Raising a lower bound with cutting planes, one fixed square at a time: the π electrons of thioformamide with its N–C bond stretched to 1.55 Å

Thioformamide (CH₃NS, SMILES NC=S), with its N–C bond stretched from 1.34 to 1.55 Å. Bond lengths in Å: C–S 1.63. We keep 4 electrons in 3 localized RHF/6-31G* orbitals, and freeze the other 28. Filled in the mean field: 1 = π(C–S), 2 = p(N). Empty: 3 = π*(C–S).

Let a_p and b_p remove an up and a down electron from orbital p, and E_pq = a_p†a_q + b_p†b_q. Then H = Σ h_pq E_pq + ½ Σ (pq|rs) (E_pq E_rs − δ_qr E_ps) is defined by these rounded integrals, with h_pq = h_qp and (pq|rs) = (qp|rs) = (rs|pq). Any others are set to zero. That can drop small repulsion integrals, apart from their mean field, which we add to h. With that and the rounding, this H is only a model of the active space. Energies are in millihartree.
h11 = −1255, h22 = −1480, h33 = −1109, h12 = −64, h13 = −92, h23 = 37
(11|11) = 410, (11|22) = 226, (11|33) = 379, (22|22) = 593, (22|33) = 316, (33|33) = 454
(12|12) = 8, (13|13) = 102, (23|23) = 50
(11|13) = −18, (11|23) = 44, (22|12) = 3, (22|13) = 59, (22|23) = −99, (33|12) = 22, (33|13) = 73, (33|23) = 39
(12|13) = 26, (12|23) = 9, (13|23) = 7

E₀ is the lowest energy of this finite-basis H for N↑ = 2 up and N↓ = 2 down electrons. Write u_p = a_p†a_p and d_p = b_p†b_p for the occupations. ⟨H⟩ is linear in the moments, the expectation values of normal-ordered products, which make up the reduced density matrices (RDMs). As H is real, we can take the state to be real, so that a product and its adjoint have the same moment. We also average every state over exchanging up and down, so that ⟨d1⟩ = ⟨u1⟩ and so on. Minimizing ⟨H⟩ over all values of the moments that meet a chosen set of necessary conditions is a semidefinite program, and gives a lower bound (the variational 2-RDM method, or bootstrap).

The N-representability conditions that we impose are:
- Sum rules: ⟨(N↑ − 2)X⟩ = ⟨(N↓ − 2)X⟩ = 0, where X is 1, a_p†a_q or b_p†b_q.
- Box bounds: a product of occupations has a moment between 0 and 1, and any other moment is within ±0.5.
- ⟨A†A⟩ ≥ 0 for each single operator A that is a product of one or two creators or annihilators.
- The square O†O has ⟨O†O⟩ ≥ 0 for every real combination O of the operators in a chosen basis, so that their moment matrix ⟨A†B⟩ is positive semidefinite. It has a block for each way of changing N↑ and N↓, up to exchanging them: a†a (with b†b and 1), a†b, aa, ba, a†a†, a†b†, a and a†. Complete blocks give the P (pair), Q (hole pair) and G (particle–hole) conditions. With only two holes, Q alone would already be exact.

This H is small enough to diagonalize, so we do that first. To make a trial state, we take the main kets of the exact lowest state, and optimize and round their amplitudes. This trial state, which we don't normalize, gives an upper bound. In its kets, pq creates the singlet pair a_p†b_q† + a_q†b_p†, and pp creates a_p†b_p†.
ψ = 200|11 22⟩ − 35|22 33⟩ − 9|11 33⟩ + 9|13 22⟩
Its energy is U ≈ −3599.021, and its correlation energy, counted from its first ket, is 20. The orbitals hold 1.94, 2.00 and 0.07 electrons, each rounded separately. By the gap we mean U minus the lower bound, and by a gain or loss a rise or fall of the lower bound. We also solve with complete blocks beforehand, and use that bound and E₀ to judge our progress and decide when to stop.

We start with the operators that act only within orbitals {1, 3} or {2}:
Complete blocks: a, a†
Block a†a: all but a1†a2, a2†a1, a2†a3, a3†a2, b1†b2, b2†b1, b2†b3 and b3†b2
Block a†b: a1†b1, a1†b3, a2†b2, a3†b1, a3†b3
Block aa: a3a1
Block ba: b1a1, b3a1, b2a2, b1a3, b3a3
Block a†a†: a1†a3†
Block a†b†: a1†b1†, a1†b3†, a2†b2†, a3†b1†, a3†b3†
The bound is then −4160.

Instead of enlarging the basis, we now add cutting planes: single conditions ⟨O†O⟩ ≥ 0, in which O has up to 4 terms with fixed coefficients. The most violated cut on a few operators is the lowest eigenvector of their moment matrix at the minimizer. We also try 1 − θ times that matrix plus θ times the trial state's, which favours an O that nearly annihilates ψ. The eigenvectors are scaled and rounded to integers.

If the square averages to −v at the minimizer and to s in ψ, then moving the minimizer a fraction v/(v + s) of the way to ψ satisfies the cut. So its gain has the ceiling gap × v/(v + s). At each step we search all the operators, in the basis or not, for small sets that give a violated cut, and shortlist up to ten by cheap estimates that use ψ. We make their cuts for θ = 0, 0.5, 0.8 and 0.95, and discard any that the minimizer satisfies. We try the rest by solving again, and keep the best. Those that we show or work through are picked afterwards: the winner, and a random sample that favours cuts from the same set. Choices are made before rounding, and ties or very near ties are broken arbitrarily. Gains, losses and computed bounds follow from the rounded gaps, so a very small gain or loss shows as zero. Moments, matrix entries, weights and other diagnostics are each rounded from unrounded values, so they can disagree in the last digits, or show as zero when small. Numbers are computed in floating point unless they are called proved. Proved bounds are rounded outwards, and the windows between them come from the printed numbers, as do percentages. By the minimizer we mean the optimal moments, taken near their analytic centre if they aren't unique.

The dual solution is a certificate: it writes ⟨H⟩ as the bound plus nonnegative terms, such as weighted squares. A term's slack is its value in ψ, so the slacks add up to the gap and show where the bound, or ψ, falls short. In a tight certificate, an operator's square can therefore have a large weight only if the operator nearly annihilates ψ. A certificate's split into squares isn't unique, so squares that we quote in different places can come from different splits.

Step 1. The gap is 561. We try 10 cuts, and show 4.
Slack in each block or other part of the certificate, leaving out any that rounds to zero: box bounds 514, a†b† 1, a† 46.
Terms with most slack, taking at most one from each block: 448(0.5 − ⟨d2a2†a3⟩) has 224; 124(0.5 + ⟨d1a2†a3⟩) has 62.
The minimizer has ⟨d2a2†a3⟩ = 0.5 (0.00 in ψ; coefficient −396 in ⟨H⟩, counting every term with this moment) and ⟨a2†a3⟩ = −0.25 (0.00 in ψ; coefficient 148 in ⟨H⟩). For A = a2†b2 and B = a2†b3,
⟨A†A⟩ = ⟨u2⟩ − ⟨u2d2⟩ = 0.06
⟨A†B⟩ = ⟨a2†a3⟩ − ⟨d2a2†a3⟩ = −0.75, ⟨B†B⟩ = ⟨u3⟩ − ⟨u2d3⟩ = 0.01
In ψ, these entries are 0; 0, 0.00.
θ | O | ⟨O†O⟩ | in ψ | ceiling | gain
0 | A + B | −1.4 | <0.01 | 561 | 372
0 | a2†a3 + d1 − d2 | −1.8 | 0.04 | 549 | 242
0 | a1†b3† − a2†b2† + a2†b3† + a3†b2† | −5.0 | 0 | 561 | 208
0.95 | a2†b2† − a2†b3† | −1.4 | <0.01 | 561 | 372
We keep the square of a2†b2 + a2†b3. Since a2†b3 puts an electron into the nearly full p(N), it nearly annihilates ψ, and its square averages to only 0.0020 there.

Step 2. The gap is 188.9. We try 10 cuts, and show 5.
Terms with most slack: 104(0.5 + ⟨a1†b2†b1a3⟩) has 52; 104(0.5 + ⟨a1†b1†b3a2⟩) has 52; 76(0.5 + ⟨d3a1†a2⟩) has 38.
The minimizer has ⟨a1†b2†b1a3⟩ = −0.5 (0.00 in ψ; coefficient 104 in ⟨H⟩) and ⟨a1†b1†b3a2⟩ = −0.5 (0.00 in ψ; coefficient 104 in ⟨H⟩). For A = a1†a2, B = a2†a1 and C = b1†b3,
⟨A†A⟩ = ⟨u2⟩ − ⟨u1u2⟩ = 0.03
⟨A†B⟩ = 0, ⟨B†B⟩ = ⟨u1⟩ − ⟨u1u2⟩ = 0.01
⟨A†C⟩ = ⟨a1†b2†b1a3⟩ = −0.5, ⟨B†C⟩ = ⟨a1†b1†b3a2⟩ = −0.5, ⟨C†C⟩ = ⟨u3⟩ − ⟨u1u3⟩ = 0.03
In ψ, these entries are 0.031; 0, 0.002; 0, 0, 0.0315.
θ | O | ⟨O†O⟩ | in ψ | ceiling | gain
0 | A + B + C | −1.9 | 0.06 | 183 | 99.2
0.95 | 3B + 2C + A | −7.8 | 0.18 | 185 | 67.1
0 | a1†b1 + a2†b1 − a2†b3 − a3†b3 | −4.0 | 0.01 | 188 | 40.1
0.95 | a1†b3† + a2†b1† | −1.0 | <0.01 | 189 | 51.9
0.5 | a1†b3† + a2†b3† | −1.0 | <0.01 | 189 | 38.9
We keep the square of a1†a2 + a2†a1 + b1†b3. Since b1†b3 puts an electron into the nearly full π(C–S), it nearly annihilates ψ, and its square averages to only 0.031 there.

Step 3. The gap is 89.7. We try 15 cuts, and show 5.
Slack by part: box bounds 82, cuts 4, a†b† 2, a† 2.
Terms with most slack: 76(0.5 + ⟨d3a1†a2⟩) has 38; 28(0.5 + ⟨a1†b3†b2a3⟩) has 14.
The minimizer has ⟨d3a1†a2⟩ = −0.5 (0.00 in ψ; coefficient 88 in ⟨H⟩). For A = a1†b3† and B = a2†b3†,
⟨A†A⟩ = 1 − ⟨u1⟩ − ⟨u3⟩ + ⟨u1d3⟩ = 0.00
⟨A†B⟩ = −⟨a1†a2⟩ + ⟨d3a1†a2⟩ = −0.52, ⟨B†B⟩ = 1 − ⟨u2⟩ − ⟨u3⟩ + ⟨u2d3⟩ = 0.00
In ψ, these entries are 0.00; 0, 0.
θ | O | ⟨O†O⟩ | in ψ | ceiling | gain
0 | A + B | −1.0 | <0.01 | 90 | 39.3
0.95 | 2 b2†b1 + u3 | −1.9 | 0.04 | 88 | 35.0
0.5 | a1†b3 − a2†b3 | −0.94 | 0.031 | 87 | 35.7
0.8 | 2 b1a3 + b3a2 + b2a3 | −3.8 | 0.08 | 88 | 26.9
0.5 | a3†b1† + a3†b2† | −1.0 | <0.01 | 90 | 39.3
We keep the square of a1†b3† + a2†b3†.

Step 4. The gap is 50.4. We try 14 cuts, and show 3.
Slack by part: box bounds 44, cuts 4, a†b† 1, a† 1.
The minimizer has ⟨a1†b3†b2a3⟩ = −0.5 (0.00 in ψ; coefficient 28 in ⟨H⟩) and ⟨d3a2†a3⟩ = 0.5 (0.00 in ψ; coefficient 156 in ⟨H⟩). For A = b2†b3, B = a1†a3 and C = u3,
⟨A†A⟩ = ⟨u3⟩ − ⟨u2u3⟩ = 0.01
⟨A†B⟩ = ⟨a1†b3†b2a3⟩ = −0.5, ⟨B†B⟩ = ⟨u3⟩ − ⟨u1u3⟩ = 0.05
⟨A†C⟩ = ⟨d3a2†a3⟩ = 0.5, ⟨B†C⟩ = 0, ⟨C†C⟩ = ⟨u3⟩ = 0.06
In ψ, these entries are 0.002; 0, 0.03; 0, 0, 0.03.
θ | O | ⟨O†O⟩ | in ψ | ceiling | gain
0 | 2A + B − C | −3.9 | 0.07 | 50 | 19.2
0.8 | a2†b1 − a3†b3 | −1.0 | <0.01 | 50 | 13.8
0.8 | a1†b3† + a3†b2† | −1.0 | <0.01 | 50 | 13.9
We keep the square of 2 b2†b3 + a1†a3 − u3.

Step 5. The gap is 31.2. We try 19 cuts, and show 4.
Slack by part: box bounds 24.0, cuts 4.4, a†b 0.2, a†b† 1.8, a† 0.8.
Terms with most slack: 28(0.5 + ⟨a1†b2†b3a3⟩) has 14; 12(0.5 − ⟨d1a1†a2⟩) has 6; 8.0(0.5 + ⟨a1†b3†b2a3⟩) has 4.0.
The minimizer has ⟨d1a1†a2⟩ = 0.5 (0.00 in ψ; coefficient 0 in ⟨H⟩) and ⟨d2a1†a2⟩ = −0.48 (0.00 in ψ; coefficient 12 in ⟨H⟩). For A = a1†b1, B = a2†b1 and C = a2†b2,
⟨A†A⟩ = ⟨u1⟩ − ⟨u1d1⟩ = 0.00
⟨A†B⟩ = −⟨d1a1†a2⟩ = −0.5, ⟨B†B⟩ = ⟨u1⟩ − ⟨u1d2⟩ = 0.01
⟨A†C⟩ = −⟨a1†b2†b1a2⟩ = 0, ⟨B†C⟩ = ⟨a1†a2⟩ − ⟨d2a1†a2⟩ = 0.50, ⟨C†C⟩ = ⟨u2⟩ − ⟨u2d2⟩ = 0
In ψ, these entries are 0.00; 0, 0.00; 0, 0, 0.
θ | O | ⟨O†O⟩ | in ψ | ceiling | gain
0 | A + B − C | −2.0 | <0.01 | 31 | 6.0
0.5 | a1†b1† − a1†b2† | −0.92 | 0.030 | 30 | 5.5
0.5 | a1†b1† − a2†b1† | −0.92 | 0.030 | 30 | 5.5
0.95 | a1†b3† + a3†b2† | −1.0 | <0.01 | 31 | 4.0
We keep the square of a1†b1 + a2†b1 − a2†b2.

Step 6. The gap is 25.20. We try 25 cuts, and show 7.
The minimizer has ⟨a1†b2†b3a3⟩ = −0.5 (0.00 in ψ; coefficient 28 in ⟨H⟩). For A = a1†b2† and B = a3†b3†,
⟨A†A⟩ = 1 − ⟨u1⟩ − ⟨u2⟩ + ⟨u1d2⟩ = 0
⟨A†B⟩ = ⟨a1†b2†b3a3⟩ = −0.5, ⟨B†B⟩ = 1 − 2⟨u3⟩ + ⟨u3d3⟩ = 0.94
In ψ, these entries are 0; 0, 0.96.
θ | O | ⟨O†O⟩ | in ψ | ceiling | gain
0 | 2A + B | −1.1 | 1.0 | 13.2 | 7.43
0.5 | 3A + B | −2.1 | 1.0 | 17.1 | 9.62
0.8 | 7A + B | −6.1 | 1.0 | 21.7 | 12.12
0.95 | 28A + B | −27 | 1.0 | 24.3 | 5.69
0.5 | 3 a2†a3 + 2 b1†b3 + 2 d3 + a3†a2 | −14 | 1.2 | 23.2 | 4.00
0.95 | a1†b3† + a3†b2† | −1.0 | <0.01 | 25.2 | 3.98
0.95 | 28 a2†b1† + a3†b3† | −27 | 1.0 | 24.3 | 5.69
We keep the square of 7 a1†b2† + a3†b3†.

Step 7. The gap is 13.08. We try 9 cuts, and show 5.
The minimizer has ⟨a1†b3†b2a3⟩ = −0.5 (0.00 in ψ; coefficient 28 in ⟨H⟩). For A = a1†b2 and B = a3†b3,
⟨A†A⟩ = ⟨u2⟩ − ⟨u1d2⟩ = 0.05
⟨A†B⟩ = −⟨a1†b3†b2a3⟩ = 0.5, ⟨B†B⟩ = ⟨u3⟩ − ⟨u3d3⟩ = 0.01
In ψ, these entries are 0.031; 0, 0.002.
θ | O | ⟨O†O⟩ | in ψ | ceiling | gain
0 | A − B | −0.94 | 0.033 | 12.6 | 3.77
0.95 | 2B − A | −1.9 | 0.04 | 12.8 | 3.85
0.5 | a2†b1 − a3†b3 | −1.0 | <0.01 | 13.1 | 3.94
0 | a1†b3† + a3†b2† | −1.0 | <0.01 | 13.1 | 3.98
0.5 | a2†b1† − a2†b3† − a3†b1† | −1.9 | <0.01 | 13.1 | 3.82
We keep the square of a1†b3† + a3†b2†.

Step 8. The gap is 9.10. We try 21 cuts, and show 8.
Slack by part: cuts 6.3, a†b 0.1, a†b† 1.8, a† 0.9.
The minimizer has ⟨a1†b2†b3a3⟩ = −0.07 (0.00 in ψ; coefficient 28 in ⟨H⟩) and ⟨u3a1†a2⟩ = 0.021 (0.000 in ψ; coefficient 60 in ⟨H⟩). For A = a2†a3, B = a1†a3, C = b3†b1 and D = d3,
⟨A†A⟩ = ⟨u3⟩ − ⟨u2u3⟩ = 0.008
⟨A†B⟩ = −⟨u3a1†a2⟩ = −0.021, ⟨B†B⟩ = ⟨u3⟩ − ⟨u1u3⟩ = 0.052
⟨A†C⟩ = ⟨a1†b2†b3a3⟩ = −0.069, ⟨B†C⟩ = ⟨a1†b1†b3a3⟩ = −0.21, ⟨C†C⟩ = ⟨u1⟩ − ⟨u1u3⟩ = 0.94
⟨A†D⟩ = ⟨d3a2†a3⟩ = 0.034, ⟨B†D⟩ = ⟨d3a1†a3⟩ = −0.02, ⟨C†D⟩ = ⟨a1†a3⟩ = 0.05, ⟨D†D⟩ = ⟨u3⟩ = 0.06
In ψ, these entries are 0.002; 0, 0.0315; 0, −0.169, 0.967; 0, −0.0076, 0.036, 0.033.
θ | O | ⟨O†O⟩ | in ψ | ceiling | gain
0 | 4A + 3B + C − D | −1.0 | 0.28 | 7.1 | 2.25
0.5 | 5A + 4B + C − D | −1.5 | 0.19 | 8.1 | 2.70
0.8 | 5B + 5A + C − D | −1.6 | 0.15 | 8.3 | 2.77
0.95 | 5B + 5A + C | −1.4 | 0.11 | 8.4 | 2.41
0.8 | a2†b3 + a3†b3 | −0.054 | 0.0039 | 8.5 | 0.52
0.5 | a1†b2† + a1†b3† | −0.071 | 0.0020 | 8.9 | 0.64
0.95 | 16 a1†b2† + 16 a1†b3† + a3†b3† | −22 | 0.1 | 9.1 | 0.77
0.5 | 7 a2†b1† + 7 a3†b1† + a3†b3† | −4.4 | 0.45 | 8.3 | 0.83
We keep the square of 5 a1†a3 + 5 a2†a3 + b3†b1 − d3. To see why a1†a3 and b3†b1 go together, note that a1†a3|22 33⟩ = b3†b1|11 22⟩. These kets have amplitudes −35 and 200 in ψ, so they cancel in a1†a3 + 0.17 b3†b1. Its square averages to 0.0020 in ψ, against 0.031 for a1†a3 alone.

Step 9. The gap is 6.33. We try 20 cuts, and show 8.
Terms with most slack: the square of a1†a2 + a2†a1 + b1†b3 with weight 52 has 3.4; the square of a2†b2† + 0.7 a1†b1† + 0.24 a3†b3† + 0.14 a1†b3† + … with weight 278 has 1.1.
The minimizer has ⟨u3⟩ = 0.055 (0.033 in ψ) and ⟨d3a1†a2⟩ = −0.015 (0.000 in ψ; coefficient 88 in ⟨H⟩). For A = a3†b2† and B = a3†b1†,
⟨A†A⟩ = 1 − ⟨u2⟩ − ⟨u3⟩ + ⟨u2d3⟩ = 0
⟨A†B⟩ = −⟨a1†a2⟩ + ⟨d3a1†a2⟩ = −0.0026, ⟨B†B⟩ = 1 − ⟨u1⟩ − ⟨u3⟩ + ⟨u1d3⟩ = 0.0052
In ψ, these entries are 0; 0, 0.0020.
θ | O | ⟨O†O⟩ | in ψ | ceiling | gain
0 | 2A + B | −0.0052 | 0.0020 | 4.6 | 0.11
0.5 | 3A + B | −0.010 | 0.0020 | 5.3 | 0.14
0.8 | 4A + B | −0.016 | 0.0020 | 5.6 | 0.12
0.95 | 12A + B | −0.057 | 0.0020 | 6.1 | 0.04
0.8 | 5 a2†b2 + a2†b3 | −0.019 | 0.0020 | 5.7 | 0.08
0.8 | a1†b2† + a1†b3† | −0.056 | 0.0020 | 6.1 | 0.03
0.8 | 40 a1†b2† + a3†b3† | −4.4 | 1.0 | 5.2 | 0.49
0.95 | 12 a2†b3† + a1†b3† | −0.057 | 0.0020 | 6.1 | 0.04
We keep the square of 40 a1†b2† + a3†b3†.

Step 10. The gap is 5.84. We try 22 cuts, and show 8.
The minimizer has ⟨u3⟩ = 0.055 (0.033 in ψ). For A = a2†b3† and B = a2†b2†,
⟨A†A⟩ = 1 − ⟨u2⟩ − ⟨u3⟩ + ⟨u2d3⟩ = 0
⟨A†B⟩ = −⟨a2†a3⟩ + ⟨d2a2†a3⟩ = 0.002366, ⟨B†B⟩ = 1 − 2⟨u2⟩ + ⟨u2d2⟩ = 0.00473
In ψ, these entries are 0; 0, 0.0020.
θ | O | ⟨O†O⟩ | in ψ | ceiling | gain
0 | 2A − B | −0.0047 | 0.0020 | 4.1 | 0.21
0.5 | 3A − B | −0.0095 | 0.0020 | 4.8 | 0.13
0.8 | 4A − B | −0.014 | 0.0020 | 5.1 | 0.09
0.95 | 13A − B | −0.057 | 0.0020 | 5.6 | 0.02
0 | 2 a2†b2 + a2†b3 | −0.0047 | 0.0020 | 4.1 | 0.07
0.95 | 2 a1†b2† + a1†b3† | −0.12 | 0.002 | 5.7 | 0.03
0.5 | 3 a3†b2† − a2†b2† | −0.0095 | 0.0020 | 4.8 | 0.13
0.5 | 3 a3†b2† + a3†b1† | −0.010 | 0.0020 | 4.9 | 0.08
We keep the square of 2 a2†b3† − a2†b2†.

Step 11. The gap is 5.63. We try 12 cuts, and show 3.
The minimizer has ⟨u3⟩ = 0.057 (0.033 in ψ). For A = a2†b3† and B = a2†b2†,
⟨A†A⟩ = 1 − ⟨u2⟩ − ⟨u3⟩ + ⟨u2d3⟩ = 0.002336
⟨A†B⟩ = −⟨a2†a3⟩ + ⟨d2a2†a3⟩ = 0.00336, ⟨B†B⟩ = 1 − 2⟨u2⟩ + ⟨u2d2⟩ = 0.0041
In ψ, these entries are 0; 0, 0.0020.
θ | O | ⟨O†O⟩ | in ψ | ceiling | gain
0 | 4A − 3B | −0.0064 | 0.018 | 1.48 | 0.10
0 | 3 b2†b3 + 2 u1 − 2 d1 | −0.29 | 0.033 | 5.1 | 0.02
0.5 | a2†b3 + a3†b3 | −0.048 | 0.0039 | 5.2 | 0.02
We keep the square of 4 a2†b3† − 3 a2†b2†.

With 11 cuts, the bound is −3604.55 and the gap is 5.53. We stop here, because our limited search finds no candidate that gains much, though a wider one might. These are the cuts' weights in the final certificate, and what each is now worth:
step | gain when added | weight now | loss if removed now
1 | 372 | 0 | 0.00
2 | 99.2 | 52 | 99.6
3 | 39.3 | 41 | 42.3
4 | 19.2 | 0.20 | 0.07
5 | 6.0 | 3.0 | 5.94
6 | 12.12 | 0 | 0.00
7 | 3.98 | 14 | 6.48
8 | 2.77 | 1.9 | 2.59
9 | 0.49 | 0.11 | 0.48
10 | 0.21 | 2.8 | 0.00
11 | 0.10 | 23 | 0.10
Putting the cuts' terms into the basis instead (9 more operators), so that the solver can choose the coefficients, leaves a gap of 0.006.

For comparison, we can always take the most violated cut that we find, with θ = 0. That gives these cuts and gaps: a1†b3† − a2†b2† + a2†b3† + a3†b2† → 353; a1†b3† − a2†b3† + a3†b1† − a3†b2† → 169.1; a1†b2† + a1†b3† + a2†b1† + a3†b1† → 139.8; a1†b3† + a2†b3† − a3†b1† − a3†b2† → 116.1; a1†b1† − a1†b2† − a2†b1† − a2†b2† → 110.2; a1†b2† − a1†b3† − a2†b1† + a3†b1† → 91.0; a1†b1† − a2†b2† + a2†b3† + a3†b2† → 19.76; 2 a2†b3 + a1†b3 + a2†b2 − a3†b1 → 6.33; 6 a1†b3 + 6 a2†b3 − 2 a3†b1 − a3†b2 → 2.536; 5 a1†b3 + 5 a2†b3 − a3†b1 → 1.354. After as many cuts, the search above had 5.63.

Completing every block, which gives all of P, Q and G, would leave a gap of 0.006. Adding the T1 and T2 conditions as well, ⟨O†O + OO†⟩ ≥ 0 for every cubic O, would leave 0.006.

For a proof in whole numbers, we take the conditions that we chose, and leave out operators or split blocks wherever that loses little. We then search for whole numbers near their sum-of-squares certificate for 40⟨H⟩, by lattice reduction and simulated annealing, having found nothing good enough for 2⟨H⟩, 4⟨H⟩, 10⟨H⟩ or 20⟨H⟩. Each Gram matrix Z below is given by its lower triangle. It is positive semidefinite, since in Gaussian elimination every pivot is positive, and so Σ Z_AB ⟨A†B⟩ ≥ 0.

a1†b3: 10361
a1†b1: 5992 4109
a2†b2: −1088 −200 2252
a3†b3: −553 −842 −2000 2076
a3†b1: −1777 −949 368 −93 324
Pivots: 10361, 644, 1852, 44, 0.08

a2†b2†: 29286
a1†b1†: 320 8967
a1†b3†: 369 −507 3790
a3†b1†: 351 −610 3238 3750
a3†b3†: 2000 1918 440 419 617
Pivots: 29286, 8964, 3756, 980, 0.04

Single squares, with |O|² = O†O: 2080|a1†a2 + a2†a1 + b1†b3|² + 6|2 b2†b3 + a1†a3 − u3|² + 77|5 a1†a3 + 5 a2†a3 + b3†b1 − d3|² + 120|a1†b1 + a2†b1 − a2†b2|² + 11909|a1†b2†|² + 1640|a1†b3† + a2†b3†|² + 548|a1†b3† + a3†b2†|² + 4|40 a1†b2† + a3†b3†|² + 953|4 a2†b3† − 3 a2†b2†|²
Sum rules: (N↑ − 2)(−25629 + 12306 u1 + 6250 a1†a2 + 8000 a1†a3 + 9294 u2 + 2880 a2†a3 + 13935 u3 + 11662 d1 + 240 b1†b2 + 9440 b1†b3 − 11771 d2 + 7036 b2†b3 + 19615 d3)
Subtract the averages of all these from 40⟨H⟩. For example, these coefficients of 40⟨H⟩ split as follows:
⟨a1†a3⟩: −14720 = −154 (single squares) + 11798 (a†b) + 516 (a†b†) − 26880 (sum rules)
⟨u2a1†a3⟩: 8000 = 8000 (sum rules)
⟨d2a1†a3⟩: 9440 = 9440 (sum rules)
⟨a1†b1†b3a3⟩: 8160 = 770 (single squares) + 3554 (a†b) + 3836 (a†b†)
⟨a2†b2†b3a3⟩: 4000 = 4000 (a†b†)
The remainder is −144182 + 7⟨u1u3⟩ + 10⟨a1†a2⟩ + 4⟨d1a2†a3⟩ − 4⟨d2a2†a3⟩ − 2⟨d3a2†a3⟩ + 30⟨a1†b2†b3a3⟩, which by the box bounds is at least −144207.
So E₀ ≥ −144207/40. The computed bound was −3604.55, so this shorter proof gives up 0.63.

With the trial state, we have proved −3605.18 ≤ E₀ ≤ −3599.02, a window of 6.16, or 31% of ψ's correlation energy. Our earlier diagonalization gave E₀ ≈ −3599.03, so the lower bound is off by 6.15 and the upper by 0.01.